Two-sided bounds on the ionization energies of GaAl

GaAl has a bond of 3.05 Å, with z pointing from Ga to Al. Ĥ is the Coulomb Hamiltonian of 6 electrons (38 more are frozen) in 10 orbitals: 10σ² 11σ² 12σ² of Hartree–Fock (RHF) in cc-pVTZ, and the span of their 7 most occupied MP2 natural virtuals. Its rounded integrals define a finite-basis problem, not the continuum one. Energies are in eV, with totals counted from E(RHF) = −2165.145 Eh. The Fock levels are 10σ −12.59 (69% on Ga), 11σ −9.87 (62% on Al), 12σ −5.15 (55% on Ga), 5π 2.39 (55% on Al), 6π 3.90 (60% on Ga), 13σ 5.41 (53% on Al) and 7π 9.36. Percentages are uncertified weights of orbitals on atoms and, below, of vectors in excitations i → a of the RHF determinant (only the largest are listed).

ψ is the lowest of 1308 ¹A₁ states (in C₂v). Bound the vertical ionization energies I₁ ≤ I₂ ≤ …, counted within each symmetry, to ²A₁ states of GaAl⁺ in the same orbitals, with trial spaces of up to n + 1 holes and n particles (1h, 2h1p, …) and sharp floors under higher levels. Bounds are rounded outwards. Widths are taken from the printed bounds; other table entries, intermediate steps and diagnostics use unrounded values.

As exceptions, the intervals for I + ε and comparisons between bounds come from the printed numbers. In the tables, the Ritz value θ₁ is an upper bound, and so is rounded up.

A converged Temple bound fixes ψ's energy at −2.3937. Counted from there, Ritz values θ_j are upper bounds on I_j. Let W be the Gram matrix of their residuals, with W₁₁ = σ₁². Let β_m be level m + 1, rounded down after an untimed diagonalization and proved by a Cholesky factorization, so that I_(m+1) ≥ β_m. If θ_m < β_m, the eigenvalues of the m×m matrix θ_j δ_jk − W_jk/√((β_m − θ_j)(β_m − θ_k)) are lower bounds on I₁ to I_m (Lehmann; Temple for m = 1).

²A₁ has 836 states, beginning with 88% 12σ hole, 53% 11σ hole, 47% 12σ² → 13σ and 69% 11σ 12σ² → 5π², and β₁ = 9.33, β₂ = 11.53 and β₃ = 11.80. The bare 12σ hole has θ = 5.152 + 2.394, and 15% of its variance is from 2h1p terms; its largest part is 19% 10σ 11σ 12σ → 5π 6π. At 3h2p, θ₁ = 5.637, θ₂ = 9.737, W₁₁ = 3.318, W₂₂ = 7.383 and |W₁₂| = 0.1052. Temple gives I₁ ≥ 5.637 − 3.318/(9.33 − 5.637) ≈ 4.73. For m = 2 the diagonal is 5.637 − 3.318/5.893 = 5.07 and 9.737 − 7.383/1.793 = 5.62, and the coupling 0.1052/√(5.893×1.793) = 0.0324, so I₁ ≥ 5.07 and I₂ ≥ 5.62.
space | size | ms | θ₁ | σ₁ | I₁ ≥ (m = 1) | I₁ ≥ (m = 2) | I₁ ≥ (m = 3) | I₂ without β₁
1h | 3 | 3 | 7.55 | 5.85 | −11.63 | – | – | ≤ 12.27
2h1p | 12 | 3 | 7.15 | 5.37 | −6.05 | −18.05 | – | [0.58, 10.74]
3h2p | 170 | 5 | 5.64 | 1.82 | 4.73 | 5.07 | – | [5.62, 9.74]
4h3p | 350 | 10 | 5.60 | 1.48 | 5.01 | 5.22 | 1.05 | [8.63, 9.40]
5h4p | 728 | 48 | 5.5304 | 0.114 | 5.5269 | 5.5282 | 5.5283 | [9.22, 9.35]
At 5h4p, m = 3 is 1.7 times as tight as Temple. At 4h3p, m = 3 is 7.7 times looser than Temple.

The best bounds, including those from β, compare with Koopmans' theorem (ε is the Fock level, as rounded) as follows, for the distinct tabulated levels enclosed to within 2 eV:
state | largest part | I | width/I | Koopmans' −ε | I + ε
1 ²A₁ | 88% 12σ hole | [5.5283, 5.5304] | 0.038% | 5.15 | [0.3783, 0.3804]
2 ²A₁ | 53% 11σ hole | [9.33, 9.35] | 0.21% | 9.87 | [−0.54, −0.52]